Order of two Bloch levels at Γ in a hexagonal lattice with plane group p3m1

A particle in the infinite continuum has H = −∇² + V, with

V = −0.1 C₁ + 0.1 C₂
C₁ = cos x + cos y + cos(x − y)
C₂ = sin 2x − sin 2y − sin(2x − 2y)

The coordinates are the phases bᵢ·r of the cell's reciprocal basis, so ∇² = ∂x² + ∂x∂y + ∂y², with energies in units of ħ²b₁²/2m. Reciprocal vectors G = (h, j) have integer entries, and |G|² = h² + hj + j².

At Bloch vector k = (0, 0), sector A is odd under (x, y) → (−x + y, y) and (−y, −x). Sector B is even under (−x + y, y) and (−x + y, −x). Bound their lowest levels, E_A and E_B, and Δ = E_B − E_A.

Bounds are rounded outwards (lower ones down, upper ones up), and each term in a sum's upper bound is rounded up. Percentages and bounds on Δ come from the printed numbers.

Term by term V ≥ −(0.1×3 + 0.1×3) = −0.6, and subdividing the cell proves V ≥ v = −0.344.

Sector A has symmetrized waves of kinetic energy 3, 7, 7, …, of which four are needed.

function | kinetic energy t | mean square
f₁ = sin(2x − y) − sin(x − 2y) − sin(x + y) | 3 | 3/2
f₂ = cos(3x − 2y) − cos(3x − y) − cos(2x − 3y) + cos(2x + y) + cos(x − 3y) − cos(x + 2y) | 7 | 3
f₃ = sin(3x − 2y) + sin(3x − y) − sin(2x − 3y) − sin(2x + y) − sin(x − 3y) − sin(x + 2y) | 7 | 3
f₄ = cos(4x − 3y) − cos(4x − y) − cos(3x − 4y) + cos(3x + y) + cos(x − 4y) − cos(x + 3y) | 13 | 3

C₁f₁ = (1/2) f₃
C₂f₁ = (1/2) f₂ + (1/2) f₄
Vf₁ = 0.05 f₂ − 0.05 f₃ + 0.05 f₄

So f₁ has energy θ = 3, and squared couplings (after normalization) w₂ = 0.05²×2 = 0.005, w₃ = 0.05²×2 = 0.005 and w₄ = 0.05²×2 = 0.005. Orthogonal to f₁, H ≥ t + v ≥ 7 − 0.344 = 6.656. By the Schur complement, any E below 6.656 with Σ w/(t + v − E) ≤ θ − E is a lower bound. At E = 2.9967 the sum is 0.01/3.6593 + 0.005/9.6593 ≤ 0.00274 + 0.00052 = 0.00326, and θ − E = 0.0033, so E_A ≥ 2.9967. Temple's inequality, with variance Σw = 0.015 and the second level at least 6.656, gives 3 − 0.015/3.656 ≥ 2.9958. V averages 0.05 in f₂, so f₁ + u f₂ has energy (3 + 0.2 u + 14.1 u²)/(1 + 2 u²), and u = −0.012 gives E_A ≤ 2.9988.

Sector B starts at t = 0, 1, 1, …, of which three are needed.

function | t | mean square
g₁ = 1 | 0 | 1
g₂ = cos x + cos y + cos(x − y) | 1 | 3/2
g₃ = sin 2x − sin 2y − sin(2x − 2y) | 4 | 3/2

C₁g₁ = g₂
C₂g₁ = g₃
Vg₁ = −0.1 g₂ + 0.1 g₃

Here θ = 0, and w₂ = 0.1²×(3/2) = 0.015 and w₃ = 0.1²×(3/2) = 0.015. E must stay below 1 − 0.344 = 0.656. At E = −0.027 the sum is 0.015/0.683 + 0.015/3.683 ≤ 0.0220 + 0.0041 = 0.0261, and θ − E = 0.027, so E_B ≥ −0.027. Temple's inequality, with variance Σw = 0.03, gives 0 − 0.03/0.656 ≥ −0.046. V averages −0.1 in g₂, so g₁ + u g₂ has energy (−0.3 u + 1.35 u²)/(1 + 1.5 u²), and u = 0.11 gives E_B ≤ −0.016.

So far −3.0258 ≤ Δ ≤ −3.0127, which already puts B lower. Now let P project on a sector's n functions of least kinetic energy, listed above or not. Ritz's upper bound ignores the rest. Schur's lower bound keeps the couplings to them, but lowers V to −0.344 among them. Aronszajn's lowers W = V + 0.344 ≥ 0 to WP(PWP)⁻¹PW, and also bounds the second level, which Temple's inequality needs.

sector | n | Ritz (upper) | Schur | Aronszajn | Temple | (upper − best lower)/splitting | time
A | 1 | 3.0000 | 2.9967 | 2.9967 | 2.9958 | 0.11% | 3 ms
A | 3 | 2.99751 | 2.99695 | 2.99695 | 2.99617 | 0.019% | 4 ms
A | 8 | 2.99697596 | 2.99697576 | 2.99697576 | 2.99697506 | 6.6×10⁻⁶% | 3 ms
B | 1 | 0.000 | −0.027 | −0.025 | −0.046 | 0.83% | 3 ms
B | 3 | −0.0164 | −0.0206 | −0.0205 | −0.0330 | 0.14% | 3 ms
B | 8 | −0.0201679 | −0.0201768 | −0.0201767 | −0.0202550 | 0.00029% | 3 ms

Hence −3.01715266 ≤ Δ ≤ −3.01714366, and B is lower. Among all the levels at this k (uncertified), E_B is band 1.

First-order perturbation theory gives Δ = −3. Second order gives 3 − 0.01/4 − 0.005/10 ≈ 2.997000 for A, which is provably too high, by about 0.00080% of |Δ|. For B it gives 0 − 0.015/1 − 0.015/4 ≈ −0.018750, which is provably too high, by about 0.047% of |Δ|.

Against E_A ≈ 2.9969758 (from a more precise calculation), at n = 3 the Ritz value, 2.9975012, is 0.0005254 too high and the Schur bound, 2.9969572, is 0.0000186 too low. The omitted part of the state has mean kinetic energy 13 and mean potential −0.004 (uncertified), where the bound assumes −0.344. Giving every omitted function the least of their kinetic energies, 12, makes the Schur bound 2.9968942, which multiplies its error by 4.4. Using the floor −0.6 instead makes the Schur bound 2.9969424, which multiplies its error by 1.8.